Cutting the dication of picene into fragments: lower bounds in the Hubbard model

The neutral parent is C₂₂H₁₄, with the SMILES c1ccc2c(c1)ccc1c2ccc2c3ccccc3ccc21. Its 22 carbons, numbered in that order, have one π orbital each, and the 26 bonds are 1–2–3–4–5–6, 7–8–…–22, 1–6, 4–10, 5–7, 9–22, 13–22 and 14–19. The Hamiltonian is H = −t Σ hᵢⱼ + U Σ nᵢ↑nᵢ↓, where hᵢⱼ = Σσ (c†ᵢσ cⱼσ + h.c.) hops along a bond. Here t = 1 and U = 2, so energies are in units of t.

We bound E₀, the lowest energy of this finite lattice model with 20 π electrons, using interacting pieces of at most six atoms.

Bounds are rounded outwards (lower ones down, upper ones up, after a tiny safety margin that can shift even round values), unless marked “about”. Gaps and percentages come from the printed numbers.

From above, the best determinant found, which breaks spin symmetry with |n↑ − n↓| up to 0.21, gives −20.840 and a matrix-product state of bond dimension 300 gives E₀ ≤ −22.137, with a hopping energy of −28.6. For a lower bound, put xᵢ = nᵢ − 1 and qᵢ = xᵢ²/2. Since Σxᵢ = −2, the on-site terms equal 2Σqᵢ − 2, and any multiple μ(Σxᵢ + 2) can be subtracted. If H is cut into pieces, E₀ is at least the sum of their lowest eigenvalues, each taken over all electron numbers N and spins S (Anderson's bound).

Start with the bonds. Each term is shared equally among those of the 26 pieces that contain it. Here μ = −2.4, which leaves a constant of 2.8. Like pieces share a row.

piece | how many | N, S | energy ≥
−h₁₂ + q₁ + q₂ + 1.2(x₁ + x₂) | 9 | 1, 1/2 | −1.701
−h₃₄ + q₃ + (2/3)q₄ + 1.2x₃ + 0.8x₄ | 10 | 2, 0 | −1.653
−h₄₅ + (2/3)(q₄ + q₅) + 0.8(x₄ + x₅) | 7 | 2, 0 | −1.695

So E₀ ≥ 2.8 − 9×1.701 − 10×1.653 − 7×1.695 = −40.904. The pieces' ground states disagree: ⟨q₃⟩ is 0.206 in {3, 4} but 0.250 in {2, 3} (the symmetry-averaged trial state has 0.186). Moving a little of a term to the piece where it contributes the higher energy raises the sum.

The next table tunes the shares, then adds a free-electron piece that spans the whole graph (its minimum is −Σ|one-electron levels|), and then lets overlapping pieces trade terms Sᵢ·Sⱼ, xᵢxⱼ and longer hops that cancel in the sum. Each entry has its own tuned μ.

pieces | how many | atoms in each | equal | tuned | free piece | trades | gap/hopping energy | seconds
bonds | 26 | 2 | −40.14 | −39.89 | −27.90 | −27.90 | 20% | 2.6
stars (an atom and its neighbours) | 22 | 3–4 | −27.14 | −25.93 | −25.32 | −24.61 | 8.6% | 3.5
connected triples | 38 | 3 | −29.95 | −29.06 | −26.05 | −25.41 | 11% | 6.4
hexagons | 5 | 6 | −26.04 | −25.96 | −24.36 | −24.03 | 6.6% | 12
connected sets of four | 65 | 4 | −29.94 | −25.34 | −24.88 | −24.04 | 6.7% | 35
bonds with all their neighbours | 26 | 4–6 | −27.35 | −25.09 | −24.64 | −23.51 | 4.8% | 44

For the bonds with all their neighbours, the three steps remove 43%, 9% and 22% of the equal shares' gap. Without the free piece, the tuned bonds do worse than simply dropping U, which gives about −29.94.

Here is a whole certificate on the hexagons, with the shares from the column “free piece” rounded. Here μ = −0.9, which leaves a constant of −0.2. Copies are images under the twofold symmetry of H. A piece's slack is its mean in the symmetry-averaged trial state less its bound.

piece | copies | N, S | energy ≥ | slack
−0.9h₁₂ − 0.8(h₁₆ + h₂₃) − 0.6(h₃₄ + h₅₆) − 0.4h₄₅ + 2(q₁ + q₂ + q₃ + q₆) + 1.4q₄ + 1.1q₅ + 0.8(x₁ + x₂ + x₃ + x₆) + 0.5x₄ + 0.4x₅ | 2 | 6, 0 | −3.341 | 0.240
−0.2(h₄₅ + h₄,₁₀ + h₉,₁₀) − 0.5(h₅₇ + h₈₉) − 0.7h₇₈ + 0.6q₄ + 0.9q₅ + 2(q₇ + q₈) + 1.3q₉ + 0.7q₁₀ + 0.2x₄ + 0.3(x₅ + x₁₀) + 0.8x₇ + 0.7x₈ + 0.4x₉ | 2 | 5, 1/2 | −1.708 | 0.353
−0.2(h₉,₁₀ + h₉,₂₂ + h₁₃,₂₂) − 0.5(h₁₀,₁₁ + h₁₂,₁₃) − 0.7h₁₁,₁₂ + 0.7(q₉ + q₂₂) + 1.3(q₁₀ + q₁₃) + 2(q₁₁ + q₁₂) + 0.3(x₉ + x₁₀ + x₁₃ + x₂₂) + 0.7(x₁₁ + x₁₂) | 1 | 5, 1/2 | −1.630 | 0.383
−0.1(h₁₂ + h₁₆,₁₇) − 0.2(h₁₆ + h₂₃ + h₁₅,₁₆ + h₁₇,₁₈) − 0.4(h₃₄ + h₄₅ + h₅₆ + h₁₄,₁₅ + h₁₄,₁₉ + h₁₈,₁₉) − 0.8(h₄,₁₀ + h₉,₂₂ + h₁₃,₁₄) − 0.5(h₅₇ + h₈₉ + h₁₀,₁₁ + h₁₂,₁₃ + h₁₉,₂₀ + h₂₁,₂₂) − 0.3(h₇₈ + h₁₁,₁₂ + h₂₀,₂₁) − 0.6(h₉,₁₀ + h₁₃,₂₂) + 0.1(x₁ + x₂ + x₃ + x₆ + x₇ + x₁₅ + x₁₆ + x₁₇ + x₁₈ + x₂₀) + 0.2(x₄ + x₅ + x₈ + x₉ + x₁₁ + x₁₂ + x₁₄ + x₁₉ + x₂₁ + x₂₂) + 0.3(x₁₀ + x₁₃) | 1 | free | −12.588 | 0.810

So E₀ ≥ −0.2 − 2×3.341 − 2×1.708 − 1.630 − 12.588 = −24.516. The slacks of all copies add up to 2.379, which is this certificate's gap, and 34% of that lies in the free piece. The best entry in the table of all the cuts gives −23.51 ≤ E₀ ≤ −22.137.